The anatomy of a DQG certificate for the formamidinium ion (H₂NCHNH₂⁺), (12e, 11o)

The model geometry is planar C2v, with these bond lengths in Å: each C–N 1.31; N1–H1, N2–H4 1.01; N1–H2, N2–H5 1.01; C–H3 1.09. Angles: N2–C–N1 126°, H1–N1–C 120°, H2–N1–C 123°. Dihedral: N2–C–N1–H1 180°. H is the Coulomb Hamiltonian of 12 electrons in the 11 natural orbitals of a ¹A₁ CASSCF/cc-pVDZ solution, with 6 inner orbitals (4 a₁, 2 b₂) kept full. This finite model is defined by its integrals in double precision, and its lower bounds say nothing about the continuum.

Orbitals (C2v labels; main atomic weights):
1 (a₁): σ(C–N); N 2p 31%, N 2s 25%, C 2p 19%
2 (b₂): σ(C–N, N–H); N 2p 35%, N 2s 28%, H2/H5 1s 23%
3 (b₁): π(C–N); N 2p 61%, C 2p 39%
4 (a₁): σ(C–N, N–H); N 2p 59%, H2/H5 1s 28%
5 (b₂): σ(C–N); N 2p 58%, C 2p 30%
6 (a₂): nonbonding π; N 2p 99%
7 (b₁): π*(C–N); C 2p 57%, N 2p 37%
8 (a₁): σ*(C–N); C 2s 37%, N 2p 23%, N 2s 19%
9 (a₁): σ*(N1–H2, N2–H5); H2/H5 1s 56%, N 2p 27%
10 (b₂): σ*(N1–H2, N2–H5); H2/H5 1s 60%, N 2p 19%
11 (b₂): σ*(C–N); C 2p 51%, N 2p 31%

The determinant Φ with occupations |22222200000⟩ lies at −149.4806 hartree. E is H's lowest singlet eigenvalue, in millihartree (mEh) from there, and −E will be called the correlation energy. Which spin and symmetry blocks of the D, Q and G conditions carry the lower bound, and which squares hold its slack?

Energy bounds are rounded outwards (lower ones down, upper ones up). The gaps and percentages that follow come from the printed numbers, except the channels' shares in Φ and Ψ, which are rounded to add up to 100%.

⟨H⟩ is linear in the one- and two-electron density matrices (the moments), so its minimum under conditions that every state obeys is a lower bound, here certified in interval arithmetic. The minimizing moments are called the optimum. With annihilators a, occupations n = a†a and their total N, ⟨B†B⟩ ≥ 0 for any linear combination B of monomials aa (D), a†a† (Q) or a†a (G). For aaa (T1) or a†aa (T2), the three-electron terms cancel in ⟨B†B + BB†⟩ ≥ 0. T2′ is ⟨B†B + CC†⟩ ≥ 0, where C is of type a†aa and B adds single annihilators to it. The moments are spin-invariant, and obey the sum rules ⟨X(N − 12)⟩ = ⟨XS_z⟩ = 0 for X = 1 or a†a. So the 12 electrons form 21 singlet and 45 triplet pairs, and the 10 holes 15 and 30. The singlet operators are P(p,q) = (a_p↑a_q↓ + a_q↑a_p↓)/√2, P(p,p) = a_p↑a_p↓ and C(p,q) = (a†_p↑a_q↑ + a†_p↓a_q↓)/√2, and the triplets are represented by R(p,q) = a_p↑a_q↑ and M(p,q) = a†_p↑a_q↓. Each condition thus splits into a singlet and a triplet channel, which are matrices with a row for each operator.

Full CI (15,472 ¹A₁ functions) gives a state Ψ with the leading weights |22222200000⟩ 0.940, |22222020000⟩ 0.0082, |22022220000⟩ 0.0040, |22121210001⟩ 0.0035, |21212200110⟩ 0.0031, |22221111000⟩ 0.0027 and occupations 1.986, 1.982, 1.981, 1.980, 1.978, 1.970, 0.048, 0.022, 0.019, 0.018, 0.016. Ψ proves E ≤ −134.722 and is numerically exact, so a lower bound's gap to that is its own slack. DQG gives E ≥ −150.79 in 0.8 s, a gap of 16.068 mEh, or 12% of the correlation energy.

The multipliers found write H − L = Σ w B†B, with L the bound and w ≥ 0 in mEh, up to the sum rules and the spin average. So in Φ the squares add up to −L = 150.79 mEh. These are the largest, with the leading terms of each normalized B (all such details are uncertified).
block | terms of B that annihilate Φ | its other terms | w | ⟨B†B⟩ in Φ | product
G singlet A₁ | 0.50 C(5,11) − 0.47 C(1,8) − 0.34 C(3,7) + … | −0.10 C(7,3) + 0.07 C(3,3) − 0.07 C(2,2) + 0.07 C(11,5) − 0.06 C(4,4) + … | 1543 | 0.023 | 35.5
G singlet B₂ | 0.29 C(10,9) + 0.28 C(9,10) + 0.27 C(6,7) + … | 0.08 C(7,6) + 0.04 C(8,2) + 0.03 C(9,5) + 0.03 C(8,5) + 0.03 C(11,4) + … | 2572 | 0.014 | 36.0
G singlet B₂ | 0.48 C(4,10) + 0.43 C(2,9) − 0.33 C(5,9) + … | −0.06 C(7,6) + 0.04 C(10,4) + 0.04 C(9,2) − 0.03 C(9,5) − 0.03 C(8,2) + … | 1071 | 0.011 | 11.8
G singlet A₁ | 0.46 C(4,9) + 0.45 C(2,10) − 0.31 C(5,10) + … | 0.10 C(4,4) + 0.09 C(2,2) − 0.08 C(5,5) + 0.05 C(9,4) − 0.05 C(1,1) + … | 1287 | 0.0088 | 11.3
That is 63% of the sum.

In Ψ they add up to the gap, and the bound would be exact if every B annihilated Ψ. These are the largest there.
block | terms of B that annihilate Φ | its other terms | w | ⟨B†B⟩ in Ψ | product
G singlet B₂ | 0.29 C(10,9) + 0.28 C(9,10) + 0.27 C(6,7) + … | 0.08 C(7,6) + 0.04 C(8,2) + 0.03 C(9,5) + 0.03 C(8,5) + 0.03 C(11,4) + … | 2572 | 0.00066 | 1.70
G singlet B₂ | 0.53 C(8,11) − 0.43 C(1,5) + 0.35 C(5,8) + … | 0.06 C(7,6) + 0.03 C(8,2) + 0.02 C(9,5) + 0.02 C(11,4) − 0.02 C(9,2) + … | 614 | 0.0012 | 0.737
G singlet A₁ | 0.50 C(5,11) − 0.47 C(1,8) − 0.34 C(3,7) + … | −0.10 C(7,3) + 0.07 C(3,3) − 0.07 C(2,2) + 0.07 C(11,5) − 0.06 C(4,4) + … | 1543 | 0.00047 | 0.725
G singlet A₁ | 0.46 C(4,9) + 0.45 C(2,10) − 0.31 C(5,10) + … | 0.10 C(4,4) + 0.09 C(2,2) − 0.08 C(5,5) + 0.05 C(9,4) − 0.05 C(1,1) + … | 1287 | 0.00047 | 0.605
That is 23% of the sum.

Each channel's share of those two sums, over all its squares before rounding, and the bound without it:
channel | rows | in Φ | in Ψ | E ≥ without it | factor on the gap
D singlet | 66 | 5% | 5% | −155.5 | ×1.29
D triplet | 55 | < 1% | < 1% | −150.80 | ×1.00
Q singlet | 66 | 8% | 7% | −159.0 | ×1.51
Q triplet | 55 | < 1% | 7% | −155.5 | ×1.29
G singlet | 121 | 71% | 62% | −1650 | ×94.3
G triplet | 121 | 16% | 19% | −173.2 | ×2.39

Without the G singlet, the optimum violates G, for example on orbitals 3 [π(C–N)] and 6 [nonbonding π]. Take B₁ = a†₃↑a₆↑ and B₂ = a†₃↓a₆↓.
rounded mean of | Ψ | optimum
B₁†B₁ = (1−n₃↑)n₆↑ = n₆↑ − n₃↑n₆↑ | 0.009 | 0.001
B₂†B₂ = (1−n₃↓)n₆↓ = n₆↓ − n₃↓n₆↓ | 0.009 | 0.001
B₁†B₂ = a†₆↑a₃↑a†₃↓a₆↓ = −a†₃↓a†₆↑a₆↓a₃↑ | 0.000 | −0.133
In the last column the cross term's size exceeds the Cauchy–Schwarz limit √(0.001×0.001) = 0.001. For B = B₁ + B₂, ⟨B†B⟩ = 0.001 + 0.001 − 2×0.133 = −0.264, against 0.018 in Ψ.

Without the G triplet, the optimum violates G, for example on orbitals 9, 10 [σ*(N1–H2, N2–H5)]. Take B₁ = a†₁₀↑a₉↓ and B₂ = a†₉↑a₁₀↓.
rounded mean of | Ψ | optimum
B₁†B₁ = n₉↓(1−n₁₀↑) = n₉↓ − n₉↓n₁₀↑ | 0.0063 | 0.0026
B₂†B₂ = (1−n₉↑)n₁₀↓ = n₁₀↓ − n₉↑n₁₀↓ | 0.0056 | 0.0017
B₁†B₂ = a†₉↓a₁₀↑a†₉↑a₁₀↓ = −a†₉↑a†₉↓a₁₀↓a₁₀↑ | −0.0033 | −0.0052
In the last column the cross term's size exceeds the Cauchy–Schwarz limit √(0.0026×0.0017) = 0.0021. For B = B₁ + B₂, ⟨B†B⟩ = 0.0026 + 0.0017 − 2×0.0052 = −0.0061, against 0.0053 in Ψ.

Without the Q singlet, the optimum violates Q, for example on orbitals 3 [π(C–N)], 6 [nonbonding π] and 7 [π*(C–N)]. Take B₁ = a†₇↑a†₇↓, B₂ = a†₆↑a†₆↓ and B₃ = a†₃↑a†₃↓.
rounded mean of | Ψ | optimum
B₁†B₁ = (1−n₇↑)(1−n₇↓) = 1 − n₇↑ − n₇↓ + n₇↑n₇↓ | 0.966 | 0.958
B₂†B₂ = (1−n₆↑)(1−n₆↓) = 1 − n₆↑ − n₆↓ + n₆↑n₆↓ | 0.009 | 0.016
B₃†B₃ = (1−n₃↑)(1−n₃↓) = 1 − n₃↑ − n₃↓ + n₃↑n₃↓ | 0.004 | 0.011
B₁†B₂ = a₇↓a₇↑a†₆↑a†₆↓ = a†₆↑a†₆↓a₇↓a₇↑ | −0.091 | −0.121
B₁†B₃ = a₇↓a₇↑a†₃↑a†₃↓ = a†₃↑a†₃↓a₇↓a₇↑ | −0.063 | −0.098
B₂†B₃ = a₆↓a₆↑a†₃↑a†₃↓ = a†₃↑a†₃↓a₆↓a₆↑ | 0.006 | −0.014
For B = B₁ + 3B₂ + 3B₃, the last column gives ⟨B†B⟩ = 0.958 + 9×0.016 + 9×0.011 − 6×0.121 − 6×0.098 − 18×0.014 = −0.365, against 0.267 in Ψ.

Without the D singlet, the optimum violates D, for example on orbitals 3 [π(C–N)], 6 [nonbonding π] and 7 [π*(C–N)]. Take B₁ = a₃↓a₃↑, B₂ = a₆↓a₆↑ and B₃ = a₇↓a₇↑.
rounded mean of | Ψ | optimum
B₁†B₁ = n₃↑n₃↓ | 0.986 | 0.984
B₂†B₂ = n₆↑n₆↓ | 0.979 | 0.976
B₃†B₃ = n₇↑n₇↓ | 0.014 | 0.012
B₁†B₂ = a†₃↑a†₃↓a₆↓a₆↑ | 0.006 | 0.010
B₁†B₃ = a†₃↑a†₃↓a₇↓a₇↑ | −0.063 | −0.093
B₂†B₃ = a†₆↑a†₆↓a₇↓a₇↑ | −0.091 | −0.111
For B = B₁ + B₂ + 7B₃, the last column gives ⟨B†B⟩ = 0.984 + 0.976 + 49×0.012 + 2×0.010 − 14×0.093 − 14×0.111 = −0.288, against 0.507 in Ψ.

Without the Q triplet, the optimum violates Q, for example on orbitals 1 [σ(C–N)], 2 [σ(C–N, N–H)], 3 [π(C–N)] and 6 [nonbonding π]. Take B₁ = a†₂↑a†₆↑ and B₂ = a†₁↑a†₃↑.
rounded mean of | Ψ | optimum
B₁†B₁ = (1−n₂↑)(1−n₆↑) = 1 − n₂↑ − n₆↑ + n₂↑n₆↑ | 0.0006 | 0.0009
B₂†B₂ = (1−n₁↑)(1−n₃↑) = 1 − n₁↑ − n₃↑ + n₁↑n₃↑ | 0.0003 | 0.0005
B₁†B₂ = a₆↑a₂↑a†₁↑a†₃↑ = a†₁↑a†₃↑a₆↑a₂↑ | 0.0003 | −0.0013
In the last column the cross term's size exceeds the Cauchy–Schwarz limit √(0.0009×0.0005) = 0.0007. For B = B₁ + B₂, ⟨B†B⟩ = 0.0009 + 0.0005 − 2×0.0013 = −0.0012, against 0.0015 in Ψ.

Dropping a single symmetry block of G gives these lower bounds, and factors on the gap.
symmetry | rows | singlet | triplet
A₁ | 37 | −515 (×23.7) | −164.4 (×1.85)
A₂ | 24 | −157.3 (×1.41) | −150.89 (×1.01)
B₁ | 24 | −158.0 (×1.45) | −151.00 (×1.01)
B₂ | 36 | −1236 (×68.5) | −165.7 (×1.93)

Adding three-index channels to DQG, one at a time:
added | rows | E ≥ | gap closed | seconds
T1 doublet | 440 | −141.41 | 58% | 2.0
T1 quartet | 165 | −147.49 | 21% | 0.9
T2′ doublet | 1342 | −135.205 | 97% | 14
T2′ quartet | 605 | −141.09 | 60% | 2.5
all four | 2552 | −135.205 | 97% | 20